Cutting a seven-site cluster with nine bonds into fragments: lower bounds in the Hubbard model

The seven sites have one orbital each, and the nine bonds are 1–2–…–7, 1–3, 1–6 and 1–7. The Hamiltonian is H = −t Σ hᵢⱼ + U Σ nᵢ↑nᵢ↓, where hᵢⱼ = Σσ (c†ᵢσ cⱼσ + h.c.) hops along a bond. Here t = 1 and U = 4, so energies are in units of t.

We bound E₀, the lowest energy of this finite lattice model with six electrons, using interacting pieces of at most six sites.

Bounds are rounded outwards (lower ones down, upper ones up, after a tiny safety margin that can shift even round values), unless marked “about”. Gaps and percentages come from the printed numbers.

From above, the best determinant found, which breaks spin symmetry with |n↑ − n↓| up to 0.75, gives −5.399 and a Lanczos vector of spin 0 over 1225 determinants gives E₀ ≤ −6.549, with a hopping energy of −8.84. For a lower bound, put xᵢ = nᵢ − 1 and qᵢ = xᵢ²/2. Since Σxᵢ = −1, the on-site terms equal 4Σqᵢ − 2, and any multiple μ(Σxᵢ + 1) can be subtracted. If H is cut into pieces, E₀ is at least the sum of their lowest eigenvalues, each taken over all electron numbers N and spins S (Anderson's bound).

Start with the bonds. Each term is shared equally among those of the nine pieces that contain it. Here μ = −3, which leaves a constant of 1. Like pieces share a row.

piece | how many | N, S | energy ≥
−h₁₂ + q₁ + 2q₂ + (3/4)x₁ + (3/2)x₂ | 2 | 2, 0 | −1.450
−h₁₃ + q₁ + (4/3)q₃ + (3/4)x₁ + x₃ | 2 | 2, 0 | −1.509
−h₂₃ + 2q₂ + (4/3)q₃ + (3/2)x₂ + x₃ | 4 | 1, 1/2 | −1.421
−h₄₅ + 2(q₄ + q₅) + (3/2)(x₄ + x₅) | 1 | 1, 1/2 | −1.501

So E₀ ≥ 1 − 2×1.450 − 2×1.509 − 4×1.421 − 1.501 = −12.103. The pieces' ground states disagree: ⟨q₂⟩ is 0.179 in {1, 2} but 0.271 in {2, 3} (the symmetry-averaged trial state has 0.154). Moving a little of a term to the piece where it contributes the higher energy raises the sum.

The next table tunes the shares, then adds a free-electron piece that spans the whole graph (its minimum is −Σ|one-electron levels|), and then lets overlapping pieces trade terms Sᵢ·Sⱼ, xᵢxⱼ and longer hops that cancel in the sum. Each entry has its own tuned μ. A piece that lies inside a larger one is dropped.

pieces | how many | sites in each | equal | tuned | free piece | trades | gap/hopping energy | seconds
bonds | 9 | 2 | −11.904 | −11.788 | −8.855 | −8.855 | 26% | 0.5
stars (a site and its neighbours) | 5 | 3–5 | −7.691 | −6.979 | −6.979 | −6.921 | 4.2% | 1.6
connected triples | 12 | 3 | −9.155 | −7.920 | −7.669 | −7.380 | 9.4% | 1.3
connected sets of four | 15 | 4 | −8.491 | −6.985 | −6.985 | −6.817 | 3.0% | 3.3
bonds with all their neighbours | 5 | 4–6 | −7.402 | −6.750 | −6.750 | −6.594 | 0.51% | 6.1

For the bonds with all their neighbours, the three steps remove 76%, 0% and 18% of the equal shares' gap. Without the free piece, the tuned bonds do worse than simply dropping U, which gives about −10.20.

Here is a whole certificate on the bonds with all their neighbours, with the shares from the column “tuned” rounded. Here μ = −0.58, which leaves a constant of −1.42. Copies are images under the symmetry (2↔7, 3↔6, 4↔5). A piece's slack is its mean in the symmetry-averaged trial state less its bound.

piece | copies | N, S | energy ≥ | slack
−0.18h₁₂ − 0.27h₁₃ − 0.45h₂₃ − 0.48h₃₄ − 0.22h₄₅ + 0.31q₁ + 1.36q₂ + 1.79q₃ + 1.61q₄ + 0.29q₅ − 0.07x₁ + 0.17x₂ + 0.26x₃ + 0.18x₄ − 0.01x₅ | 2 | 5, 1/2 | −0.922 | 0.045
−0.49h₁₂ − 0.48h₁₃ − 0.25h₁₆ − 0.33h₁₇ − 0.5h₂₃ − 0.29h₃₄ − 0.05h₆₇ + 1.69q₁ + 2.03q₂ + 1.87q₃ + 0.07q₄ + 0.17q₆ + 0.61q₇ + 0.36x₁ + 0.34x₂ + 0.27x₃ + 0.05x₄ − 0.03x₆ + 0.07x₇ | 2 | 5, 1/2 | −1.407 | 0.024
−0.23(h₃₄ + h₅₆) − 0.56h₄₅ + 0.17(q₃ + q₆) + 2.03(q₄ + q₅) + 0.08(x₃ + x₆) + 0.36(x₄ + x₅) | 1 | 4, 0 | −0.679 | 0.071

So E₀ ≥ −1.42 − 2×0.922 − 2×1.407 − 0.679 = −6.757. The slacks of all copies add up to 0.209, which is this certificate's gap up to rounding, and 43% of that lies in the piece on {1, 2, 3, 4, 5} and its image. The best entry in the table of all the cuts gives −6.594 ≤ E₀ ≤ −6.549.